A particle in a convex heptagon

The vertices are A(0, 0), B(2, 0), C(4, 1), D(9, 5), E(2, 5), F(1, 4) and G(0, 2). Bound the lowest eigenvalue λ of the continuum −∇² with hard walls.

Bounds are rounded outwards (lower ones down, upper ones up), and mean energies are rounded up. Gaps and errors come from the printed bounds.

Each side has a linear function d that vanishes on it, and a point's distance from it is d/|∇d|.

side | function | length | value at (3, 3) | length/distance
AB | d₁ = y | 2 | 3 | 2/3
BC | d₂ = 2y + 2 − x | √5 | 5 | 1
CD | d₃ = 5y + 11 − 4x | √41 | 14 | 41/14
DE | d₄ = 5 − y | 7 | 2 | 7/2
EF | d₅ = x + 3 − y | √2 | 3 | 2/3
FG | d₆ = 2x + 2 − y | √5 | 5 | 1
GA | d₇ = x | 2 | 3 | 2/3

The area is S = 26.5, the perimeter P = 23.289, and the last column adds up to Q = 10.429. As d₃ + d₄ + 4d₅ = 28, the inradius is R ≤ 28/(√41 + 1 + 4√2) ≤ 2.144. With j = 2.4048255… the first zero of J₀, the classical inequalities for convex regions give:

name | inequality | bound
Hersch | λ ≥ (π/2R)² | 0.5367
Makai | λ ≥ (πP/4S)² | 0.4764
Faber–Krahn | λ ≥ πj²/S | 0.6856
Pólya–Szegő | λ ≤ j²Q/2S | 1.138
Pólya | λ ≤ (πP/2S)² | 1.906

Next, |∇ψ|² = (1/13)(2∂xψ + 3∂yψ)² + (1/13)(3∂xψ − 2∂yψ)². The longest chords in these directions are (5/3)×(2, 3) (between B and (16/3, 5)) and (14/11)×(3, −2) (between E and (64/11, 27/11)). On a chord t×v, the squared derivative along v costs at least π²/t², so λ ≥ π²(9/325 + 121/2548) ≥ 0.7420.

Barta's bound is the infimum of −∇²φ/φ for a positive φ. With φ = d₁^0.5 d₂^0.2 d₃^0.8 d₄^0.9 d₅^0.1 d₆^0.5 d₇^0.4 that ratio is

0.25/d₁² + 0.8/d₂² + 6.56/d₃² + 0.09/d₄² + 0.18/d₅² + 1.25/d₆² + 0.24/d₇² − 0.4/(d₁d₂) − 4/(d₁d₃) + 0.9/(d₁d₄) + 0.1/(d₁d₅) + 0.5/(d₁d₆) − 4.48/(d₂d₃) + 0.72/(d₂d₄) + 0.12/(d₂d₅) + 0.8/(d₂d₆) + 0.16/(d₂d₇) + 7.2/(d₃d₄) + 1.44/(d₃d₅) + 10.4/(d₃d₆) + 2.56/(d₃d₇) − 0.18/(d₄d₅) − 0.9/(d₄d₆) − 0.3/(d₅d₆) − 0.08/(d₅d₇) − 0.8/(d₆d₇).

Exact Bernstein coefficients on 30 triangles show it to be at least 0.63. At (2.6, 2.9), where d = (2.9, 5.2, 15.1, 2.1, 2.7, 4.3, 2.6), it is 0.6317. This bound is below Faber–Krahn's.

Crouzeix–Raviart elements prove λ₂ ≥ 1.68, so Temple's bound is mean − variance/(1.68 − mean). The trial states are d₁d₂d₃d₄d₅d₆d₇ times a polynomial. The mean energy and variance below belong to the polynomial that is best for Temple, and Rayleigh's upper bound has its own.

degree | terms | mean | variance | Temple | Rayleigh | gap/Rayleigh | time
0 | 1 | 1.812 | 4.36 | no bound | 1.812 | – | 9 ms
1 | 3 | 1.193 | 0.948 | no bound | 1.148 | – | 10 ms
2 | 6 | 1.067 | 0.828 | no bound | 1.020 | – | 10 ms
4 | 15 | 1.1091 | 0.5794 | 0.0942 | 0.9434 | 90% | 20 ms
6 | 28 | 1.1580 | 0.45277 | 0.2906 | 0.9187 | 68% | 30 ms
8 | 45 | 1.1857 | 0.37956 | 0.4178 | 0.9096 | 54% | 50 ms

Lehmann–Goerisch with 1011 quintic finite-element functions gives 0.9027047 ≤ λ ≤ 0.9027066. Measured from the latter, Temple's error at degree 8 is about 70 times Rayleigh's. At C, with 167.9°, ψ grows as r^1.07, but these polynomials as r².